Local energies for Rydberg atoms with blockade on a graph of five sites and seven bonds

The bonds ⟨ij⟩ are 1–2, 1–3, 1–4, 2–5, 3–4, 3–5, 4–5. Each atom is 0 or 1 (excited, at energy δ), and bonded atoms are never both excited. Each allowed flip has amplitude −g. Enclose the lowest eigenvalue E₀ for
  (a) g = 1; δ = −1
  (b) g = 1; δ = 0
  (c) g = 1; δ = 2

Bounds are rounded outwards (lower ones down, upper ones up). Percentages come from the rounded numbers as printed.

(a) No off-diagonal element is positive, so by Perron–Frobenius some ground state is nonnegative and has every symmetry. Up to the site permutations (1 5) and (3 4), the amplitudes (with their weights) are ψ₁ on 00000 (1), ψ₂ on 10000 (2), ψ₃ on 01000 (1), ψ₄ on 00100 (2), ψ₅ on 10001 (1), ψ₆ on 01100 (2). The weight w counts the configurations that share an amplitude. H is symmetric for the squared norm Σ wψ², and ⟨H⟩ = Σ wψ(Hψ)/Σ wψ². On the amplitudes, H acts as
  (Hψ)₁ = −2ψ₂ − ψ₃ − 2ψ₄
  (Hψ)₂ = −ψ₁ − ψ₂ − ψ₅
  (Hψ)₃ = −ψ₁ − ψ₃ − 2ψ₆
  (Hψ)₄ = −ψ₁ − ψ₄ − ψ₆
  (Hψ)₅ = −2ψ₂ − 2ψ₅
  (Hψ)₆ = −ψ₃ − ψ₄ − 2ψ₆
The row sums are −5, −3, −4, −3, −4, −4, so E₀ ≥ −5 (Gershgorin).

For any positive ψ, the lowest level is a weighted average of the entry-by-entry ratios Hψ/ψ, as the overlap of ψ with that nonnegative ground state shows. So the least ratio is a lower bound (Barta), while ⟨H⟩ is an upper bound. ψ = (2, 1, 2, 2, 1, 2) gives Hψ = (−8, −4, −8, −6, −4, −8), with ratios −4, −4, −4, −3, −4, −4. The least gives E₀ ≥ −4, and ⟨H⟩ = (−16 − 8 − 16 − 24 − 4 − 32)/(4 + 2 + 4 + 8 + 1 + 8) = −100/27 ≤ −3.7037.

ψ = (14, 9, 15, 10, 10, 14) gives Hψ = (−53, −33, −57, −38, −38, −53), with ratios of about −3.79, −3.67, −3.8, −3.8, −3.8, −3.79. The least gives E₀ ≥ −19/5 = −3.8, and ⟨H⟩ = (−742 − 594 − 855 − 760 − 380 − 1484)/(196 + 162 + 225 + 200 + 100 + 392) = −321/85 ≤ −3.7764.

ψ = (81, 49, 89, 59, 55, 83) gives Hψ = (−305, −185, −336, −223, −208, −314), with ratios of about −3.77, −3.78, −3.78, −3.78, −3.78, −3.78. The least gives E₀ ≥ −314/83 ≥ −3.7832, and ⟨H⟩ = (−24705 − 18130 − 29904 − 26314 − 11440 − 52124)/(6561 + 4802 + 7921 + 6962 + 3025 + 13778) ≤ −3.7774.

Hence −3.7832 ≤ E₀ ≤ −3.7774, a gap of 0.33% of the trial energy's depth below the best unsymmetrized configuration (at −2). Numerically (uncertified) E₀ ≈ −3.77750, so the lower bound has 98% of the slack.

(b) Now
  (Hψ)₁ = −2ψ₂ − ψ₃ − 2ψ₄
  (Hψ)₂ = −ψ₁ − ψ₅
  (Hψ)₃ = −ψ₁ − 2ψ₆
  (Hψ)₄ = −ψ₁ − ψ₆
  (Hψ)₅ = −2ψ₂
  (Hψ)₆ = −ψ₃ − ψ₄
The row sums are −5, −2, −3, −2, −2, −2, so E₀ ≥ −5.

ψ = (2, 1, 2, 1, 1, 1) gives Hψ = (−6, −3, −4, −3, −2, −3), with ratios −3, −3, −2, −3, −2, −3. The least gives E₀ ≥ −3, and ⟨H⟩ = (−12 − 6 − 8 − 6 − 2 − 6)/(4 + 2 + 4 + 2 + 1 + 2) = −8/3 ≤ −2.6666.

ψ = (20, 10, 14, 11, 8, 9) gives Hψ = (−56, −28, −38, −29, −20, −25), with ratios of about −2.8, −2.8, −2.71, −2.64, −2.5, −2.78. The least gives E₀ ≥ −14/5 = −2.8, and ⟨H⟩ = (−1120 − 560 − 532 − 638 − 160 − 450)/(400 + 200 + 196 + 242 + 64 + 162) = −865/316 ≤ −2.7373.

ψ = (74, 37, 51, 39, 27, 33) gives Hψ = (−203, −101, −140, −107, −74, −90), with ratios of about −2.74, −2.73, −2.75, −2.74, −2.74, −2.73. The least gives E₀ ≥ −140/51 ≥ −2.7451, and ⟨H⟩ = (−15022 − 7474 − 7140 − 8346 − 1998 − 5940)/(5476 + 2738 + 2601 + 3042 + 729 + 2178) ≤ −2.7392.

Hence −2.7451 ≤ E₀ ≤ −2.7392, a gap of 0.22% of the trial energy's depth below the best unsymmetrized configuration (at 0). Numerically E₀ ≈ −2.73922, so the lower bound has over 99% of the slack.

(c) Now
  (Hψ)₁ = −2ψ₂ − ψ₃ − 2ψ₄
  (Hψ)₂ = −ψ₁ + 2ψ₂ − ψ₅
  (Hψ)₃ = −ψ₁ + 2ψ₃ − 2ψ₆
  (Hψ)₄ = −ψ₁ + 2ψ₄ − ψ₆
  (Hψ)₅ = −2ψ₂ + 4ψ₅
  (Hψ)₆ = −ψ₃ − ψ₄ + 4ψ₆
The row sums are −5, 0, −1, 0, 2, 2, so E₀ ≥ −5.

ψ = (6, 2, 3, 2, 1, 1) gives Hψ = (−11, −3, −2, −3, 0, −1), with ratios of about −1.83, −1.5, −0.67, −1.5, 0, −1. The least gives E₀ ≥ −11/6 ≥ −1.8334, and ⟨H⟩ = (−66 − 12 − 6 − 12 − 2)/(36 + 8 + 9 + 8 + 1 + 2) = −49/32 ≤ −1.5312.

ψ = (16, 5, 6, 5, 2, 2) gives Hψ = (−26, −8, −8, −8, −2, −3), with ratios of about −1.625, −1.6, −1.33, −1.6, −1, −1.5. The least gives E₀ ≥ −13/8 = −1.625, and ⟨H⟩ = (−416 − 80 − 48 − 80 − 4 − 12)/(256 + 50 + 36 + 50 + 4 + 8) = −160/101 ≤ −1.5841.

ψ = (80, 25, 28, 25, 9, 10) gives Hψ = (−128, −39, −44, −40, −14, −13), with ratios of about −1.6, −1.56, −1.57, −1.6, −1.56, −1.3. The least gives E₀ ≥ −8/5 = −1.6, and ⟨H⟩ = (−10240 − 1950 − 1232 − 2000 − 126 − 260)/(6400 + 1250 + 784 + 1250 + 81 + 200) ≤ −1.5863.

Hence −1.6 ≤ E₀ ≤ −1.5863, a gap of 0.86% of the trial energy's depth below the best unsymmetrized configuration (at 0). Numerically E₀ ≈ −1.5868, so the lower bound has 96% of the slack.